Ground-state bootstrap of a loop of three Josephson junctions

Superconducting islands 1 and 2 and the ground, 0, are joined by the junctions 1–0 (area 0.75, two pairs at a time), 1–2 and 2–0 (area 0.5). A junction of the default area, 1, has capacitance C and Josephson energy 10, in units of e²/2C. H = 4nᵀc⁻¹n + V, where c is the capacitance matrix in units of C, nⱼ = −i ∂/∂φⱼ counts Cooper pairs, with no cut-off, and
  V = −5 cos φ₂ − 7.5 cos 2φ₁ − 10 cos(φ₁ − φ₂).
Bound the ground energy E₀ on both sides.

Bounds, including derived ones, are rounded outwards (lower ones down, upper ones up). Gaps and growth factors come from the printed numbers.

Here c = [1.75, −1; −1, 1.5], so the charging energy is (48n₁² + 64n₁n₂ + 56n₂²)/13. The ground state is invariant under (φ₁, φ₂) → (−φ₁, −φ₂). For an angle θ, write i[H, θ] = 2κm with [θ, m] = i, and V′ = i[m, V]. The stationarity of m sin tθ is the recursion 2κt⟨m cos tθ m⟩ = ⟨V′ sin tθ⟩ − ½κt³⟨cos tθ⟩. For instance, at t = 1:
  θ = 2φ₁: κ = 192/13, m = (3n₁ + 2n₂)/6, V′ = (10 sin φ₂ + 45 sin 2φ₁ + 10 sin(φ₁ − φ₂))/6
    ⟨m cos θ m⟩ = (585 − 1152⟨cos 2φ₁⟩ + 130⟨cos(φ₁ + φ₂)⟩ − 130⟨cos(2φ₁ + φ₂)⟩ + 130⟨cos(2φ₁ − φ₂)⟩ − 585⟨cos 4φ₁⟩ − 130⟨cos(3φ₁ − φ₂)⟩)/4608
  θ = φ₁ − φ₂: κ = 40/13, m = 0.4n₁ − 0.6n₂, V′ = −3 sin φ₂ + 6 sin 2φ₁ + 10 sin(φ₁ − φ₂)
    ⟨m cos θ m⟩ = (130 + 39⟨cos φ₁⟩ + 78⟨cos(φ₁ + φ₂)⟩ − 40⟨cos(φ₁ − φ₂)⟩ − 39⟨cos(φ₁ − 2φ₂)⟩ − 78⟨cos(3φ₁ − φ₂)⟩ − 130⟨cos(2φ₁ − 2φ₂)⟩)/160
  θ = φ₂: κ = 56/13, m = (4n₁ + 7n₂)/7, V′ = (35 sin φ₂ + 60 sin 2φ₁ − 30 sin(φ₁ − φ₂))/7
    ⟨m cos θ m⟩ = (455 + 390⟨cos φ₁⟩ − 392⟨cos φ₂⟩ − 455⟨cos 2φ₂⟩ − 780⟨cos(2φ₁ + φ₂)⟩ + 780⟨cos(2φ₁ − φ₂)⟩ − 390⟨cos(φ₁ − 2φ₂)⟩)/1568

For a real periodic F, H is the local energy ε = (H exp F)/exp F plus a positive form in the operators ∂ⱼ − ∂ⱼF. Take
  F = 0.5 cos φ₂ + 0.3 cos 2φ₁ + 1.1 cos(φ₁ − φ₂)
  ∂₁F = −0.6 sin 2φ₁ − 1.1 sin(φ₁ − φ₂)
  ∂₂F = −0.5 sin φ₂ + 1.1 sin(φ₁ − φ₂)
  ε = (−1992 − 660 cos φ₁ − 1850 cos φ₂ − 1995 cos 2φ₁ − 528 cos(φ₁ + φ₂) − 4300 cos(φ₁ − φ₂) + 350 cos 2φ₂ + 480 cos(2φ₁ + φ₂) − 480 cos(2φ₁ − φ₂) + 660 cos(φ₁ − 2φ₂) + 432 cos 4φ₁ + 528 cos(3φ₁ − φ₂) + 1210 cos(2φ₁ − 2φ₂))/650
A sum of squares proves ε ≥ −13.3, so E₀ ≥ −13.3. With more harmonics,
  F = 0.75 cos φ₁ + 0.56 cos φ₂ + 0.17 cos 2φ₁ + 1.31 cos(φ₁ − φ₂) − 0.03 cos(φ₁ − 2φ₂) − 0.05 cos(2φ₁ − 2φ₂)
  ε = (−149105 + 14904 cos φ₁ − 117112 cos φ₂ − 128400 cos 2φ₁ + 15784 cos(φ₁ + φ₂) − 211140 cos(φ₁ − φ₂) + 22412 cos 2φ₂ + 30600 cos 3φ₁ + 15232 cos(2φ₁ + φ₂) + 27428 cos(2φ₁ − φ₂) − 408 cos(φ₁ + 2φ₂) + 36216 cos(φ₁ − 2φ₂) + 6936 cos 4φ₁ + 17816 cos(3φ₁ − φ₂) + 66705 cos(2φ₁ − 2φ₂) − 3360 cos(φ₁ − 3φ₂) − 2592 cos(3φ₁ − 2φ₂) − 9648 cos(2φ₁ − 3φ₂) − 1360 cos(4φ₁ − 2φ₂) − 13100 cos(3φ₁ − 3φ₂) + 162 cos(2φ₁ − 4φ₂) + 480 cos(3φ₁ − 4φ₂) + 500 cos(4φ₁ − 4φ₂))/32500
Now ε ≥ −12.15, so E₀ ≥ −12.15.

At level L, an operator O combines products of up to L of V's exponentials, and of up to L − 1 with one nⱼ. Every state has ⟨O†O⟩ ≥ 0, and the ground state is stationary and has ⟨O†[H, O]⟩ ≥ 0 too. The least and greatest ⟨H⟩ that they allow bound E₀, by exactly checked semidefinite duals. The gap is from the lower bound to the best trial energy, relative to the zero-point energy, E₀ − min V ≈ 11.1.

L | operators | lower, from ⟨O†O⟩ alone | lower | upper | gap | seconds
1 | 9 | −13.04 | −12.55 | none | 0.10 | 0.09
2 | 39 | −11.421 | −11.4066 | −3.71 | 5.2×10⁻⁴ | 0.8
3 | 103 | −11.4029 | −11.40099 | −6.30 | 1.4×10⁻⁵ | 16

Trial states give E₀ ≤ −9.57 (a product state) and E₀ ≤ −11.40084 (all |nⱼ| ≤ 15). With constraints left out at level 2:

restriction | lower | distance from the best trial energy grows by
only multiples of one term's angle | −11.461 | ×10
⟨O†[H, O]⟩ ≥ 0 only at level 1, stationarity kept | −11.418 | ×3.0
no new operator uses 2φ₁ | −11.476 | ×13
no new operator uses φ₁ − φ₂ | −11.53 | ×22
no new operator uses φ₂ | −11.53 | ×22

The constraints bound other means too. The last two columns are uncertified.

mean of | certified at level 2, with ⟨H⟩ ≤ the trial energy | an optimum of ⟨O†O⟩ ≥ 0 at level 1 | product state
cos 2φ₁ | [0.5258, 0.5325] | 0.58 | 0.58
cos(φ₁ − φ₂) | [0.8305, 0.8333] | 0.83 | 0.69
cos φ₂ | [0.774, 0.786] | 0.78 | 0.80
n₁² | [1.088, 1.111] | 0.79 | 0.88
n₁n₂ | [−0.5143, −0.5058] | −0.42 | 0 within 10⁻⁴
n₂² | [0.7489, 0.7588] | 0.62 | 0.56

O = 0.5 sin φ₂ − sin(φ₁ − φ₂) has zero mean, ⟨O[H, O]⟩ ≤ 4.281 and ⟨O²⟩ ≥ 0.501, so E₁ − E₀ ≤ 8.545 (diagonalization gives 7.228). Second-order perturbation theory gives −21.06, which is provably too low. The harmonic approximation min V + ½Σω, with min V ≈ −22.5 and ω ≈ 8.94, 15.69, gives −10.185, which is provably too high.